Sturmian bounds for Be₂Li₂H¹⁴⁺ as a piece of the body-centred cubic lattice

Nuclei 1–5, of charges 4, 1, 3, 3, 4, are fixed at (0,0,1), (0,2,1), (1,1,0), (1,1,2) and (2,2,1), in units of 0.5/√3. An electron in ℝ³, at distances r₁, …, r₅ from them, has H = −½Δ − 4/r₁ − 1/r₂ − 3/r₃ − 3/r₄ − 4/r₅ in atomic units. We enclose its ground energy E.

Bounds are rounded outwards (lower ones down, upper ones up), and the ratios Mv/v up for E's lower bound and down for its upper one. Gaps and percentages of −E come from the printed bounds.

The point group C₂v makes the sites within {1,5} and {3,4} equivalent. The table gives the distances Rᵢⱼ, the potential of the other charges Zⱼ, and ⟨H⟩ (rounded up) in each nucleus's own 1s orbital. Distances, overlaps and matrices are shown rounded, but used unrounded.
site | to 1 | to 2 | to 3 | to 4 | to 5 | Σ Zⱼ/Rᵢⱼ | 1s energy
1 | 0 | 0.577 | 0.5 | 0.5 | 0.816 | 18.6 | −25.8
2 | 0.577 | 0 | 0.5 | 0.5 | 0.577 | 25.9 | −12.8
3 | 0.5 | 0.5 | 0 | 0.577 | 0.5 | 23.2 | −25.0
Site 1 gives E ≤ −25.8, and merging all 15 units of charge gives E ≥ −112.5.

In the inner product of −½Δ + k²/2, k/rᵢ = Σₙ Pᵢₙ/n, where Pᵢₙ projects on the n² Sturmians of shell n about site i (hydrogen orbitals, all with exponent k). So H ≥ −k²/2 exactly when K = Σ ZᵢPᵢₙ/n is at most k (Birman–Schwinger). Past shell N, replacing 1/n by 1/(N+1) raises K and gives a lower bound on E, while replacing it by 0 gives an upper bound. As Σₙ Pᵢₙ = 1, either leaves a finite matrix.

For N = 1, K ≤ 7.5 + ½Σ ZᵢPᵢ₁, and that sum's nonzero eigenvalues are those of Mᵢⱼ = S(Rᵢⱼ)Zⱼ, with the overlap S(R) = (1+kR)e^(−kR). For a positive v, the top one lies between the least and greatest (Mv)ᵢ/vᵢ (Collatz–Wielandt). At k = 9.7, S(0.5) = 0.046, S(0.577) = 0.024 and S(0.816) = 0.0032. Here are M, with its columns summed over equivalent sites, and a v:
M | 1,5 | 2 | 3,4 | v | Mv/v
1 | 4.013 | 0.024 | 0.275 | 1 | 4.313
2 | 0.195 | 1 | 0.275 | 1 | 1.470
3 | 0.366 | 0.046 | 3.073 | 1 | 3.486
So K ≤ 7.5 + 4.313/2 ≤ 9.7, and E ≥ −47.045.
For the upper bound, K ≥ Σ ZᵢPᵢ₁. At k = 5.5, S(0.5) = 0.240, S(0.577) = 0.174 and S(0.816) = 0.062. Here are M, with its columns summed over equivalent sites, and a v:
M | 1,5 | 2 | 3,4 | v | Mv/v
1 | 4.246 | 0.174 | 1.438 | 2 | 5.771
2 | 1.395 | 1 | 1.438 | 1 | 6.667
3 | 1.918 | 0.240 | 3.523 | 2 | 5.561
So K reaches 5.561 ≥ 5.5, and E ≤ −15.125.

More shells, with k tuned, give these bounds in interval arithmetic. Only functions invariant under C₂v are needed, as the ground state is positive.
N | functions | tail 15/(N+1) | lower | upper | gap/(−E) | time
1 | 3 | 15/2 | −45.8 | −15.7 | 97% | 30 ms
2 | 11 | 5 | −33.5 | −23.9 | 31% | 20 ms
3 | 27 | 15/4 | −31.7 | −29.2 | 8.1% | 20 ms
4 | 53 | 3 | −31.27 | −30.52 | 2.4% | 20 ms
6 | 146 | 15/7 | −31.09 | −30.83 | 0.84% | 40 ms
8 | 310 | 5/3 | −31.04 | −30.91 | 0.42% | 90 ms
12 | 931 | 15/13 | −31.007 | −30.968 | 0.13% | 0.7 s
15 | 1732 | 15/16 | −31.001 | −30.979 | 0.071% | 2.5 s
From N = 8 to 15 the gap falls like N^−2.8. The upper bound passes site 1's −25.8 by N = 3. An uncertified Ritz calculation in 305 Gaussians gives −30.992.

A cut only misprices the weight beyond it. Here, uncertified, are the N = 15 trial state's weights ⟨Pᵢₙ⟩ in percent, the Gaussians' ⟨1/rᵢ⟩ = −∂E/∂Zᵢ, and the same derivative of the N = 2 lower bound.
site | n=1 | 2 | 3 | 4 | 5 | n>5 | ⟨1/rᵢ⟩ | at N=2
1 | 22.5 | 29.1 | 29.0 | 12.9 | 2.8 | 3.7 | 2.58 | 3.68
2 | 8.9 | 35.9 | 41.7 | 8.4 | 1.5 | 3.6 | 2.20 | 2.46
3 | 26.1 | 38.9 | 26.1 | 5.0 | 1.4 | 2.5 | 2.84 | 3.11
So ⟨−½Δ⟩ ≈ −30.99 + 8×2.58 + 2.20 + 6×2.84 ≈ 8.9. Cutting only some sites from 8 shells to 2 drops the lower bound from −31.04 to −32.19 for {1,5} (3.7% of −E), −31.52 for {3,4} (1.5%) and −31.13 for {2} (0.29%).

Multiplying every length by t, at N = 8, with the nuclear repulsion U ≥ 157.0/t:
t | E | gap/(−E) | E + U at least
0.25 | [−70.451, −70.406] | 0.064% | 557
0.5 | [−49.038, −48.970] | 0.14% | 264
0.75 | [−37.877, −37.786] | 0.24% | 171
1 | [−31.04, −30.91] | 0.42% | 125
1.25 | [−26.42, −26.26] | 0.61% | 99.1
1.5 | [−23.11, −22.89] | 0.96% | 81.5
2 | [−18.79, −18.37] | 2.3% | 59.7
E rises with t (Lieb–Simon), so each row's lower bound holds out to the next, starting from −112.5 at t = 0. That keeps E + U above Be³⁺'s −8 for all t ≤ 2.